An electron in a layer with image forces and an electric field: hypervirial bounds

In effective atomic units, H = −½ d²/dz² + 0.25/z − z acts in the 1D continuum region 0 < z < 3, with ψ = 0 on both walls. The 1/z term is the repulsion from an image charge. The electric force is 1, towards the right wall. Use moments of the density to locate E, the lowest level, and its force on the wall at z = R = 3, meaning −∂E/∂R at fixed potential.

Bounds, including intermediate ones, are rounded outwards (lower ones down, upper ones up), and the e at which the search starts is rounded down. Gaps come from the printed numbers.

With z = 3x and e = 18E, u = ψ obeys −u″ + Qu = eu, where Q = (3/2)/x − 54x. Let ∫u² dx = 1 and w = u′(1)². For g(0) = 0, the commutator with g∂ + ∂g gives ⟨Dg⟩ = g(1)w, where Dg = ½g‴ + 2(e − Q)g′ − Q′g. So
  g = x: w = 2e − (3/2)⟨1/x⟩ + 162⟨x⟩
  g = x²: w = 4e⟨x⟩ − 9/2 + 270⟨x²⟩
  g = x³: w = 6e⟨x²⟩ + 3 − (15/2)⟨x⟩ + 378⟨x³⟩
  g = x⁴: w = 8e⟨x³⟩ + 12⟨x⟩ − (21/2)⟨x²⟩ + 486⟨x⁴⟩
  g = x⁵: w = 10e⟨x⁴⟩ + 30⟨x²⟩ − (27/2)⟨x³⟩ + 594⟨x⁵⟩
  g = x⁶: w = 12e⟨x⁵⟩ + 60⟨x³⟩ − (33/2)⟨x⁴⟩ + 702⟨x⁶⟩
  g = x⁷: w = 14e⟨x⁶⟩ + 105⟨x⁴⟩ − (39/2)⟨x⁵⟩ + 810⟨x⁷⟩
If Dg > 0 inside and g(1) ≤ 0, the two sides have opposite signs, so no level has that e. Dg is linear in e, so checking two energies excludes all between. The windows below are placed knowing the levels, from local-energy bounds.

Since 0.25/z − z ≥ −35/12, and the lowest level without it is at least 0.5483, E ≥ −2.369. The search therefore starts at e = −43.

g = −3x + 13x² − 39x³ + 29x⁴ has g(1) = 0 and
  x·Dg = e(−6x + 52x² − 234x³ + 232x⁴) + 9/2 − (351/2)x + (309/2)x² + (6411/2)x³ − 14742x⁴ + 14094x⁵.
At e = −43 that is 9/2 + (165/2)x − (4163/2)x² + (26535/2)x³ − 24718x⁴ + 14094x⁵, which stays above 2.5 on 0 < x < 1, coming closest near x = 0.12.
At e = −36 that is 9/2 + (81/2)x − (3435/2)x² + (23259/2)x³ − 23094x⁴ + 14094x⁵, which stays above 0.21 on 0 < x < 1, coming closest near x = 0.13.
This excludes −43 ≤ e ≤ −36.

g = −x + x² − 10x⁴ + 10x⁶ has g(1) = 0 and
  x·Dg = e(−2x + 4x² − 80x⁴ + 120x⁶) + 3/2 − (9/2)x − 282x² + 375x³ + 600x⁴ − 5025x⁵ + 7020x⁷.
At e = −36 that is 3/2 + (135/2)x − 426x² + 375x³ + 3480x⁴ − 5025x⁵ − 4320x⁶ + 7020x⁷, which stays above 1.4 on 0 < x < 1, coming closest near x = 0.
At e = −31 that is 3/2 + (115/2)x − 406x² + 375x³ + 3080x⁴ − 5025x⁵ − 3720x⁶ + 7020x⁷, which stays above 0.58 on 0 < x < 1, coming closest near x = 0.64.
This excludes −36 ≤ e ≤ −31.

g = −9x² + 44x³ − 232x⁴ + 594x⁵ − 626x⁶ + 229x⁷ has g(1) = 0 and
  x·Dg = e(−36x² + 264x³ − 1856x⁴ + 5940x⁵ − 7512x⁶ + 3206x⁷) + (345/2)x − 3114x² + 17826x³ − 28947x⁴ − 78378x⁵ + (696741/2)x⁶ − 439452x⁷ + 185490x⁸.
At e = −7 that is (345/2)x − 2862x² + 15978x³ − 15955x⁴ − 119958x⁵ + (801909/2)x⁶ − 461894x⁷ + 185490x⁸, which stays above 3.2x on 0 < x < 1, coming closest near x = 0.46.
At e = −4 that is (345/2)x − 2970x² + 16770x³ − 21523x⁴ − 102138x⁵ + (756837/2)x⁶ − 452276x⁷ + 185490x⁸, which stays above 1.1x on 0 < x < 1, coming closest near x = 0.42.
This excludes −7 ≤ e ≤ −4.

Local-energy bounds show that the lowest level is the only one between e = −31 and −7, with the next Δ ≈ 35.1 higher. For each degree of g, linear programs extend chains of excluded windows inwards from those two values until the steps become small, each aimed part of the way to the known level and checked exactly. On what is left, any g with g(1) = 1 puts w between the extremes of Dg.
degree | new windows | e ≥ | e ≤ | gap/Δ | w ≥ | w ≤ | seconds
4 | 0 | −31 | −7 | 0.68 | – | – | 0.04
6 | 1 | −30 | −7 | 0.66 | – | – | 0.07
8 | 8 | −26 | −14 | 0.34 | 16 | 65 | 0.2
10 | 13 | −19.9 | −17.2 | 0.077 | 42 | 63 | 0.4
12 | 13 | −18.5 | −17.4 | 0.031 | 53.3 | 62.5 | 0.5
14 | 13 | −17.92 | −17.42 | 0.014 | 58.1 | 62.5 | 0.6
16 | 12 | −17.76 | −17.43 | 0.0094 | 59.4 | 62.5 | 0.7
The best of these give −0.987 ≤ E ≤ −0.968, and the force w/(2R³) = w/54 lies between 1.100 and 1.158.

The eigenfunction has e ≈ −17.43, ⟨1/x⟩ ≈ 1.796, ⟨x⟩ ≈ 0.6172 and ⟨x²⟩ ≈ 0.4072 (uncertified), so the first relation reads w ≈ −34.86 − 2.69 + 99.99 ≈ 62.4.